Five strictly correlated electrons in a row of three model atoms

On a continuous line, the density ρ is a sum of normalized peaks, with weights 0.75 for exp(−1.5|x|), 1 for exp(−|x − 2|) and 3.25 for exp(−1.5|x − 7|). Pairs at distance d repel with w = 1/d. V is the least mean repulsion of any plan, a joint distribution of the five positions with density ρ.

Bounds on the repulsion are rounded outwards (lower ones down, upper ones up), but the terms of a sum to the nearest. Gaps come from the printed numbers.

Let N(x) be the mean number to the left of x. For falling, convex w, Seidl's plan is optimal (Colombo, De Pascale and Di Marino): draw t uniformly from (0, 1), and put the electrons where N(x) = t, t + 1, t + 2, t + 3 and t + 4. It keeps the count in every interval as steady as whole numbers allow. Here the electrons' territories meet at x = 1.46, 5.78, 6.83 and 7.33.

To bound its energy, cut t into K equal slices. Since w is convex, a pair's mean repulsion in a slice is at least w at its mean distance (Jensen), and at most the chord of w there, drawn across all distances that the positions' ranges allow (w at the least, if they are unbounded). For K = 5, with the chords from unrounded positions:
t | ranges of the positions | mean positions | repulsion ≥ | ≤
0 to 0.2 | −∞ to −0.56, 1.46 to 1.94, 5.78 to 6.16, 6.83 to 6.93, 7.33 to 7.47 | −1.29, 1.71, 5.99, 6.88, 7.40 | 0.333 + 0.137 + 0.122 + 0.115 + 0.234 + 0.193 + 0.176 + 1.124 + 0.709 + 1.923 ≥ 5.06 | 5.50
0.2 to 0.4 | −0.56 to −0.07, 1.94 to 2.38, 6.16 to 6.40, 6.93 to 7.01, 7.47 to 7.67 | −0.288, 2.145, 6.283, 6.970, 7.566 | 0.411 + 0.152 + 0.138 + 0.127 + 0.242 + 0.207 + 0.184 + 1.456 + 0.779 + 1.678 ≥ 5.37 | 5.60
0.4 to 0.6 | −0.07 to 0.29, 2.38 to 3.19, 6.40 to 6.57, 7.01 to 7.10, 7.67 to 7.94 | 0.10, 2.73, 6.49, 7.06, 7.79 | 0.380 + 0.156 + 0.144 + 0.130 + 0.266 + 0.231 + 0.198 + 1.754 + 0.769 + 1.370 ≥ 5.39 | 5.63
0.6 to 0.8 | 0.29 to 0.84, 3.19 to 4.96, 6.57 to 6.71, 7.10 to 7.20, 7.94 to 8.40 | 0.550, 4.037, 6.644, 7.151, 8.142 | 0.287 + 0.164 + 0.151 + 0.132 + 0.384 + 0.321 + 0.244 + 1.972 + 0.668 + 1.009 ≥ 5.33 | 5.72
0.8 to 1 | 0.84 to 1.46, 4.96 to 5.78, 6.71 to 6.83, 7.20 to 7.33, 8.40 to ∞ | 1.16, 5.44, 6.77, 7.26, 9.07 | 0.234 + 0.178 + 0.164 + 0.126 + 0.752 + 0.549 + 0.275 + 2.041 + 0.435 + 0.552 ≥ 5.30 | 6.27

Averaging over the slices, with the last upper bound standing for V in gap/V:
K | V ≥ | V ≤ | gap/V | time
1 | 4.82 | no bound | – | 0.02 s
2 | 5.13 | 8.11 | 56% | 0.02 s
5 | 5.290 | 5.744 | 8.5% | 0.04 s
20 | 5.329 | 5.367 | 0.71% | 0.2 s
100 | 5.33298 | 5.33588 | 0.054% | 0.6 s
500 | 5.33326 | 5.33358 | 0.0060% | 3 s

The dual certificate is the Kantorovich potential u, whose slope at x is the leftward force from the other electrons when one is at x. With u(−∞) = 0, uncertified and from unrounded positions:
x | ρ | N(x) | the others | u′ | u
−2 | 0.037 | 0.028 | 1.5, 5.8, 6.8, 7.3 | 0.12 | 0.64
−1 | 0.15 | 0.109 | 1.7, 6.0, 6.9, 7.4 | 0.18 | 0.79
0 | 0.63 | 0.443 | 2.5, 6.4, 7.0, 7.7 | 0.22 | 1.00
1 | 0.31 | 0.850 | 5.3, 6.7, 7.2, 8.6 | 0.13 | 1.16
2 | 0.53 | 1.232 | −0.5, 6.2, 6.9, 7.5 | −0.04 | 1.22
3 | 0.20 | 1.566 | 0.2, 6.5, 7.1, 7.9 | 0.05 | 1.22
4 | 0.096 | 1.699 | 0.5, 6.6, 7.1, 8.1 | 0.22 | 1.35
5 | 0.15 | 1.806 | 0.9, 6.7, 7.2, 8.4 | 0.57 | 1.71
6 | 0.55 | 2.103 | −1.0, 1.7, 6.9, 7.4 | 1.73 | 2.73
7 | 2.4 | 3.372 | −0.1, 2.3, 6.4, 7.6 | −0.08 | 5.61
8 | 0.55 | 4.636 | 0.4, 3.4, 6.6, 7.1 | −1.86 | 2.59
9 | 0.12 | 4.919 | 1.2, 5.5, 6.8, 7.3 | −0.64 | 1.48
10 | 0.027 | 4.982 | 1.4, 5.7, 6.8, 7.3 | −0.31 | 1.04

Moving the peaks, with their shapes fixed (K = 200):
centres | V ≥ | V ≤
0, 1, 3.5 | 6.7465 | 6.7479
0, 1.5, 5.25 | 5.8047 | 5.8059
0, 3, 10.5 | 4.88258 | 4.88356
0, 4, 14 | 4.66559 | 4.66656